Bounds on BeHe₂⁶⁺ (line, R = 1.5 bohr) carried over from other molecules

Two electrons move in the continuum around fixed nuclei: He(1), Be and He(2) lie on a line in that order, with spacing R, where R = 1.5. In atomic units Ĥ = h₁ + h₂ + 1/r₁₂, with h = −∇²/2 − 2/r_He(1) − 4/r_Be − 2/r_He(2). Energies omit the nuclear repulsion, 2·8/1.5 + 4/3 = 12. The point group is D∞h, of whose rotations about the z axis only multiples of 45° are used to sort the states. How well do certified results for other charges and sizes bound the energy E of its lowest singlet and triplet, with no new integral?

Bounds are rounded outwards (lower ones down, upper ones up), with L/κ and its weighted sum rounded down and the cost of missing charge up. Percentages come from the printed numbers.

Let another molecule have the certified lower bound L, and fit on some of these centres when enlarged κ times. Scaling gives κT − ΣZ/r + 1/r₁₂ ≥ L/κ with its charges Z, where T is the kinetic energy. Averaging over equivalent placings shares those charges out. From a library of solved molecules of comparable charge and size, a linear program picks some, with weights w that use no more repulsion than Ĥ has (Σw ≤ 1), and leave a share t = 1 − Σwκ ≥ 0 of T. If charges totalling z are missing once w is rounded down, they and tT are bounded like a hydrogenic atom, which costs z²/t for singlets and 5z²/(8t) for triplets. Then E is at least Σ wL/κ less that cost. Each row names a molecule, its charges and the centres that it is put on, and κ is the first two centres' distance here over that in the molecule (rounded up if irrational).

singlets of diatomics | L | κ | Z at He(1) | Z at Be | L/κ | w
Be₂⁶⁺ (4, 4) on He(1), Be | −20.757 | 1.5/1.5 = 1 | 2 | 4 | −20.757 | 1
weighted sum |  | 1 | 2 | 4 | −20.7570 | 1

No charge is missing, so E ≥ −20.7570.

singlets of up to three centres | L | κ | Z at He(1) | Z at Be | L/κ | w
CH₂⁶⁺ (1, 6, 1) on He(1), Be, He(2) | −36.409 | 1.5/1 = 1.5 | 1 | 6 | −24.273 | 0.2
LiHe₂⁵⁺ (2, 3, 2) on He(1), Be, He(2) | −11.304 | 1.5/2 = 0.75 | 2 | 3 | −15.072 | 0.4
BeLiHe⁷⁺ (3, 4, 2) on He(1), Be, He(2) | −20.364 | 1.5/1.5 = 1 | 2.5 | 4 | −20.364 | 0.4
weighted sum |  | 1 | 2 | 4 | −19.0290 | 1

No charge is missing, so E ≥ −19.0290. From above, the library's best singlet trial function for this shape, that of CH₂⁶⁺ (1, 6, 1) on He(1), Be, He(2), with κ = 1.5, has T ≤ 32.401, 1/r₁₂ ≤ 3.439 and Σ1/r ≥ 2.002 at He(1)/He(2) and 11.373 at Be, so E ≤ 32.401/1.5² + (3.439 − 4·2.002 − 4·11.373)/1.5 ≤ −18.973.

triplets of diatomics | L | κ | Z at He(1) | Z at Be | L/κ | w
Be₂⁶⁺ (4, 4) on He(1), Be | −20.686 | 1.5/1.5 = 1 | 2 | 4 | −20.686 | 1
weighted sum |  | 1 | 2 | 4 | −20.6860 | 1

No charge is missing, so E ≥ −20.6860.

triplets of up to three centres | L | κ | Z at He(1) | Z at Be | L/κ | w
LiHe₂⁵⁺ (2, 3, 2) on He(1), Be, He(2) | −10.056 | 1.5/2 = 0.75 | 2 | 3 | −13.408 | 1
weighted sum |  | 0.75 | 2 | 3 | −13.4080 | 1

With z = 1 and t = 0.25, E ≥ −13.4080 − 2.5000 = −15.9080. From above, the library's best triplet trial function for this shape, that of LiHe₂⁵⁺ (2, 3, 2) on He(1), Be, He(2), with κ = 0.75, has T ≤ 6.428, 1/r₁₂ ≤ 0.533 and Σ1/r ≥ 1.609 at He(1)/He(2) and 3.525 at Be, so E ≤ 6.428/0.75² + (0.533 − 4·1.609 − 4·3.525)/0.75 ≤ −15.243.

Solving this system directly shows the losses. In brackets is each bound's distance from the direct upper bound, relative to the ionization energy (the ion's ground energy, from a separate trial function, less this level's upper bound: −10.670 + 19.002 = 8.332 for ¹Σg⁺, −10.670 + 15.469 = 4.799 for ³Σu⁺):

spin | direct enclosure | direct, without electron repulsion | carried lower bounds | carried upper bound
singlet | [−19.0021041, −19.0020888] | −21.348 (28%) | −20.7570 (21%), −19.0290 (0.32%) | −18.973 (0.35%)
triplet | [−15.4695084, −15.4694771] | −16.267 (17%) | −20.6860 (109%), −15.9080 (9.1%) | −15.243 (4.7%)

The carried bounds alone put the triplet at least 3.0650 above the singlet.